The mixture A₅B₅C₄ in a three-dimensional trap, with Gaussian forces

Five bosons A of mass 2, five bosons B of mass 1 and four bosons C of mass 1 move in ℝ³, each with p²/2m + ½mx² (ħ = ω = 1). A pair at distance r has V = 0.5 exp(−r²) for AA, V = −exp(−r²) for AB, V = −1.5 exp(−r²) for AC, V = −exp(−r²) for BB, V = −0.5 exp(−r²) for BC and V = 0.5 exp(−r²) for CC. E is the ground-state energy.

Bounds, including those on the pairs' levels, are rounded outwards (lower ones down, upper ones up). The gap and percentages come from the printed numbers.

The total mass is 10 + 5 + 4 = 19. Post's identity makes H − 3/2 a sum of pair terms ½wp² + ½kr² + V, with k = mm′/19 and w = (m + m′)²/(19mm′). Bazley's projection certifies their levels.
pair | number | k | w | √(wk) | first order | level ≥
AA | 10 | 4/19 | 4/19 | 0.2105 | 0.3158 + 0.1768 | 0.4604
AB | 25 | 2/19 | 9/38 | 0.15789 | 0.2368 − 0.2530 | −0.1589
AC | 20 | 2/19 | 9/38 | 0.15789 | 0.2368 − 0.3795 | −0.4375
BB | 10 | 1/19 | 4/19 | 0.10526 | 0.1579 − 0.1925 | −0.2170
BC | 20 | 1/19 | 4/19 | 0.10526 | 0.1579 − 0.0962 | 0.0140
CC | 6 | 1/19 | 4/19 | 0.10526 | 0.1579 + 0.0962 | 0.2221
So E ≥ 1.5 + 10 × 0.4604 − 25 × 0.1589 − 20 × 0.4375 − 10 × 0.2170 + 20 × 0.0140 + 6 × 0.2221 = −7.1759.

The internal kinetic energy of A₅, B₅ and C₄ can be reshared, since any normalized mix of pᵢ − P/N, pⱼ − P′/N′ and two species' relative momentum is conjugate to r, with P and P′ their total momenta. A share s from N bosons of total mass M gives like pairs w = 4s/M, and n unlike pairs √w = Σ√(s(N − 1)²/Mn) + √((M + M′)²/19MM′n). A gives 0.041 (was 10/19) to AA, 0.448 (was 5/19) to AB and 0.511 (was 4/19) to AC; B gives 0.477 (was 10/19) to AB, 0.368 (was 5/19) to BB and 0.155 (was 4/19) to BC; C gives 0.763 (was 10/19) to AC, 0.218 (was 5/19) to BC and 0.019 (was 4/19) to CC (1.4 s to optimize).
pair | w, rounded down | √(wk) | first order | level ≥
AA | 0.041 × 2/5 ≥ 0.016400 | 0.05876 | 0.0881 + 0.3456 | 0.3191
AB | [√(0.448 × 8/125) + √(0.477 × 16/125) + √(9/950)]² ≥ 0.26394 | 0.16668 | 0.2500 − 0.2408 | −0.1248
AC | [√(0.511 × 2/25) + √(0.763 × 9/80) + √(49/3800)]² ≥ 0.37054 | 0.19749 | 0.2962 − 0.3075 | −0.2433
BB | 0.368 × 4/5 ≥ 0.29440 | 0.12448 | 0.1867 − 0.1620 | −0.1195
BC | [√(0.155 × 4/25) + √(0.218 × 9/80) + √(81/7600)]² ≥ 0.17415 | 0.09574 | 0.1436 − 0.1056 | −0.0175
CC | 0.019 × 1 ≥ 0.019000 | 0.03162 | 0.0474 + 0.2469 | 0.1407
Now E ≥ 1.5 + 10 × 0.3191 − 25 × 0.1248 − 20 × 0.2433 − 10 × 0.1195 − 20 × 0.0175 + 6 × 0.1407 = −3.9958.

From above take exp(−½Σar²), with a = 0.21 for AA, 0.27 for AB, 0.32 for AC, 0.18 for BB, 0.12 for BC and 0.037 for CC. A pair has ⟨r²⟩ = (3/2)R and ⟨exp(−r²)⟩ = (1 + R)^(−3/2), where R is its resistance in a network of conductances a. Modes within A have stiffness 5 × 0.21 + 5 × 0.27 + 4 × 0.32 = 3.68, within B have stiffness 5 × 0.27 + 5 × 0.18 + 4 × 0.12 = 2.73 and within C have stiffness 5 × 0.32 + 5 × 0.12 + 4 × 0.037 = 2.348. Energies are rounded up.
pair | R | (3/4)a(1/m + 1/m′) | (3/4)kR | ⟨V⟩ | all such pairs
AA | 2/3.68 ≈ 0.5435 | 0.1575 | 0.0859 | 0.2608 | 5.0420
AB | (4/5)/3.68 + (4/5)/2.73 + 1/8.495 ≈ 0.6281 | 0.3038 | 0.0496 | −0.4813 | −3.1975
AC | (4/5)/3.68 + (3/4)/2.348 + 1/8.170 ≈ 0.6592 | 0.3600 | 0.0521 | −0.7018 | −5.7940
BB | 2/2.73 ≈ 0.7326 | 0.2700 | 0.0290 | −0.4384 | −1.3940
BC | (4/5)/2.73 + (3/4)/2.348 + 1/5.685 ≈ 0.7884 | 0.1800 | 0.0312 | −0.2090 | 0.0440
CC | 2/2.348 ≈ 0.8518 | 0.0555 | 0.0337 | 0.1985 | 1.7262
With the centre of mass, E ≤ −2.0733.

So −3.9958 ≤ E ≤ −2.0733. The gap 1.9225 is 5.0% of the trial state's Σ|⟨V⟩| = 38.4, and resharing closed 62% of Post's. Gaussians of the unrounded widths overshoot the reshared levels by totals of 0.5023 for AA, 0.2061 for AB, 0.3036 for AC, 0.1149 for BB, 0.1075 for BC and 0.6494 for CC, leaving 0.0387 for the trial state's extra kinetic energy and rounding. Attraction wins, as E is below the free 21. Without the trap this state has internal energy −7.830 or less, so some of the atoms bind by themselves.

Changing only AB gives:
V for AB | A's share to AB | Post | reshared | upper
exp(−r²) | 0.072 | 6.431 | 11.120 | 15.853
−0.5 exp(−r²) | 0.302 | −1.384 | 1.836 | 3.590
−2 exp(−r²) | 0.635 | −21.871 | −17.382 | −15.169